Quantum free energy of scalar vibrations on a two-dimensional net with coordination 2, 3 and 4 at T = 1/4

The infinite net has sites A, B, C and D in each cell (r₁,r₂). The bonds are A–B(−1,0), A–C, A–C(0,−1), B–C, B–D, B–D(0,−1) and their translates, where a bare letter means cell 0. Each site has one displacement u, with mass 4 on A, C and 1 on B, D. Bonds have energy ½κ(u − u′)², with κ = 1 on every bond. With ħ and Boltzmann's constant 1, bound W, the excess of the quantum over the classical free energy per mode.

Bounds are rounded outwards (lower ones down, upper ones up), and the gaps between them come from the printed numbers.

W is the mean of g = T ln(sinh y/y), y = 2√x, over the eigenvalues x = ω² of D, the matrix of force constants with each row divided by the mass of its site. As a sum of T ln(1 + x/ν²) over Matsubara frequencies ν, g(x) has derivatives of alternating sign. The absolute entries of D map the site weights (1, 7, 1, 4) to (3, 38, 3, 22), at most 11/2 times as much, so x ≤ 11/2.

Each of the two sites A and C has two springs to mass 4 and one spring to mass 1, so Dᵢᵢ = 3/4 and (D²)ᵢᵢ = (3/4)² + 2×1/16 + 1/4 = 15/16.
Site B has two springs to mass 4 and two springs to mass 1, so Dᵢᵢ = 4 and (D²)ᵢᵢ = 4² + 2×1/4 + 2×1 = 37/2.
Site D has two springs to mass 1, so Dᵢᵢ = 2 and (D²)ᵢᵢ = 2² + 2×1 = 6.

For k = 0, 1, …, the moments mₖ = ⟨xᵏ⟩ begin 1, 15/8, 211/32, 3729/128, 70835/512, 1380365/2048, 27219805/8192. The means of (11/2 − x)xᵏ begin 29/8, 119/32, 913/128, 11203/512, 178005/2048, 3148225/8192.

A Gauss, Radau or Lobatto rule replaces the spectrum by a few weighted nodes with the same moments up to order K, fixing none, one or both ends of x's range as nodes. The others are the roots of a polynomial that is orthogonal under the weight which vanishes at those ends. The rule integrates a Hermite interpolant of g, whose remainder has one sign, so rules with a node at 0 give lower bounds and the others upper bounds.
K = 1: Lobatto gives (29/44) g(0) + (15/44) g(11/2), so W ≥ 0.208.
   Gauss gives g(15/8), so W ≤ 0.259.
K = 2: Radau gives (197/422) g(0) + (225/422) g(211/60), so W ≥ 0.2312.
   Radau gives (841/1038) g(119/116) + (197/1038) g(11/2) ≈ 0.1234 + 0.1163, so W ≤ 0.2397.
K = 3: Lobatto gives 0.3066 g(0) + 0.54127 g(913/476) + 0.152146 g(11/2) ≈ 0 + 0.14262 + 0.09325, so W ≥ 0.2358.
   Gauss, from the roots of 1576x² − 8586x + 5707, gives 0.7178 g(0.7749) + 0.2822 g(4.673) ≈ 0.0847 + 0.1528, so W ≤ 0.2375.
K = 4: Radau, from the roots of 22828x² − 137853x + 130093, gives 0.1702 g(0) + 0.585428 g(1.17064) + 0.244380 g(4.86813) ≈ 0 + 0.100338 + 0.136546, so W ≥ 0.23688.
   Radau, from the roots of 49264x² − 216240x + 124897, gives 0.66762 g(0.68425) + 0.228390 g(3.70516) + 0.103993 g(11/2) ≈ 0.070194 + 0.103241 + 0.063739, so W ≤ 0.23718.
K = 5: Lobatto, from the roots of 1998352x² − 10954256x + 9252839, gives 0.1387146 g(0) + 0.5937415 g(1.043214) + 0.2033699 g(4.438430) + 0.06417404 g(11/2) ≈ 0 + 0.091785 + 0.105847 + 0.039333, so W ≥ 0.236965.
   Gauss, from the roots of 2834016x³ − 20800112x² + 36232602x − 13348247, gives 0.50705 g(0.50445) + 0.2678473 g(1.887043) + 0.2250988 g(4.947959) ≈ 0.0400824 + 0.0696053 + 0.1273431, so W ≤ 0.237031.

Gaps are relative to the last row's midpoint, W ≈ 0.237.
K | W ≥ | W ≤ | gap/W
6 | 0.236991 | 0.237008 | 0.0072%
7 | 0.2369994 | 0.2370033 | 0.0016%
8 | 0.23700143 | 0.23700232 | 0.00038%
9 | 0.23700161 | 0.23700181 | 8.4×10⁻⁵%
These rules and 20 exact moments took 0.06 s. The Wigner–Kirkwood series begins 5/16 − 211/1440 + 1243/7560 − 14167/60480 ≈ 0.09615, with growing terms from the second on. Over a range of T, K = 8 gives:
T | W ≥ | W ≤
1 | 0.075983 | 0.075984
1/2 | 0.141752 | 0.141753
1/4 | 0.237001 | 0.237003
1/8 | 0.34220 | 0.34232
1/16 | 0.4328 | 0.4340

Doubling the mass of every A changes the moments to 1, 57/32, 1637/256, 58311/2048, 2213281/16384, …, and K = 9 then gives 0.22412277 ≤ W′ ≤ 0.22412299. The reduced isotopic partition-function ratio r per A has ln r = 4(W − W′)/T, so 0.2060579 ≤ ln r ≤ 0.2060647, where Bigeleisen and Mayer's first-order formula gives 0.250.